Ground-state bootstrap of three coupled Kerr oscillators with two-photon driving

Bosonic modes a, b and c have, with no cut-off on the number of quanta,
  H = a†²a² − 2a†a − 0.5(a†² + a²) + b†²b² − 2b†b − 0.5(b†² + b²) + c†²c² − 2c†c − 0.5(c†² + c²) + 0.25(a†b + b†a) + 0.25(b†c + c†b).
Bound its lowest eigenvalue E₀ on both sides.

Bounds, including derived ones, are rounded outwards (lower ones down, upper ones up). Widths and growth factors come from the printed numbers.

Means are taken in a ground state, averaged over (a, b, c) → (−a, −b, −c), (a, c) → (c, a) and complex conjugation, so they are real. The equations of motion are
  [a, H] = 2a†a² − a† − 2a + 0.25b
  [b, H] = 2b†b² + 0.25a − b† − 2b + 0.25c
  [c, H] = 2c†c² + 0.25b − c† − 2c
Stationarity, ⟨[O, H]⟩ = 0, gives
  O = a²: 4⟨a†a³⟩ − 2⟨a²⟩ − 2⟨a†a⟩ + 0.5⟨ab⟩ − 1 = 0
  O = a†b: −2⟨a†b†a²⟩ + 2⟨b†²ab⟩ + 0.25⟨a†a⟩ + 0.25⟨c†a⟩ − 0.25⟨b†b⟩ = 0
  O = ab: 2⟨a†a²b⟩ + 2⟨b†ab²⟩ + 0.25⟨a²⟩ − 4⟨ab⟩ − 2⟨b†a⟩ + 0.25⟨ac⟩ + 0.25⟨b²⟩ = 0
  O = b²: 4⟨b†b³⟩ + 0.5⟨ab⟩ − 2⟨b²⟩ − 2⟨b†b⟩ + 0.5⟨bc⟩ − 1 = 0
  O = c²: 4⟨c†c³⟩ + 0.5⟨bc⟩ − 2⟨c²⟩ − 2⟨c†c⟩ − 1 = 0
No operator lowers the ground energy, so ⟨O†[H, O]⟩ ≥ 0:
  O = a: −2⟨a†²a²⟩ + ⟨a²⟩ + 2⟨a†a⟩ − 0.25⟨b†a⟩ ≥ 0
  O = a†: 2⟨a†²a²⟩ − ⟨a²⟩ + 2⟨a†a⟩ + 0.25⟨b†a⟩ − 2 ≥ 0
  O = b: −2⟨b†²b²⟩ − 0.25⟨b†a⟩ + ⟨b²⟩ + 2⟨b†b⟩ − 0.25⟨c†b⟩ ≥ 0
  O = b†: 2⟨b†²b²⟩ + 0.25⟨b†a⟩ − ⟨b²⟩ + 2⟨b†b⟩ + 0.25⟨c†b⟩ − 2 ≥ 0
  O = a†a: 2⟨a²⟩ − 0.25⟨b†a⟩ ≥ 0
  O = a†b: 2⟨a†²b†a²b⟩ − 2⟨a†b†²ab²⟩ − 0.25⟨a†b†a²⟩ − ⟨b†a²b⟩ + ⟨a†ab²⟩ + 4⟨a†b†ab⟩ − 0.25⟨a†c†ab⟩ + 0.25⟨b†²ab⟩ − 2⟨b†²b²⟩ − 0.25⟨b†a⟩ + ⟨b²⟩ − 0.25⟨c†b⟩ ≥ 0

By themselves, squares O†O with O above degree 2 add nothing, since their leading terms can't cancel. They count in the rows that impose both ⟨O†O⟩ ≥ 0 and ⟨O†[H, O]⟩ ≥ 0. The table has the least and greatest ⟨H⟩ that the constraints allow, for all O up to a degree, from exactly checked semidefinite duals. The width between them is relative to 1.29, the best upper bound's gain over the best coherent state, whose energy is about −8.343.

constraints | free moments | lower | upper | width | seconds
squares only | 46 | −9.95 | none | — | 0.08
both, degree 2 | 81 | −9.90 | −2.22 | 6.0 | 0.3
both, degree 3 | 272 | −9.732 | −6.68 | 2.4 | 10

A trial state with 18 oscillator states a mode gives E₀ ≤ −9.634. With constraints left out at degree 3, each bound's distance from the opposite end of the best interval, [−9.732, −9.634], grows by the factor in brackets:

restriction | lower | upper
O above degree 2 only annihilates | −9.84 (×2.1) | −2.64 (×2.3)
O above degree 2 has at most one creation operator | −9.79 (×1.6) | −4.44 (×1.7)
no O above degree 2 mixes modes | −9.83 (×2.0) | −6.27 (×1.1)
⟨O†[H, O]⟩ ≥ 0 only to degree 2, stationarity kept | −9.75 (×1.2) | −4.91 (×1.6)
⟨O†O⟩ only to degree 2 | −9.83 (×2.0) | −6.36 (×1.1)

With ⟨H⟩ at most the trial state's energy, the constraints bound other means, beside uncertified values.

mean of | certified at degree 3 | an optimum with squares only
a†a | [1.73, 1.94] | 1.90
b†b | [1.83, 2.05] | 1.99
a†²a² | [1.98, 2.58] | 2.35
a†² + a² | [2.42, 2.80] | 2.74
a†b + b†a | [−3.58, −2.73] | −3.12
a†b† + ab | [−3.47, −2.61] | −3.01
a†b†ab | [3.23, 3.82] | 3.72

The best coherent state, rounded to a = −1.3, b = 1.3 and c = −1.3, gives E₀ ≤ −8.331. The ratio ⟨a†²a²⟩/⟨a†a⟩² is in [0.52, 0.87], so the number distribution is narrower than Poisson's.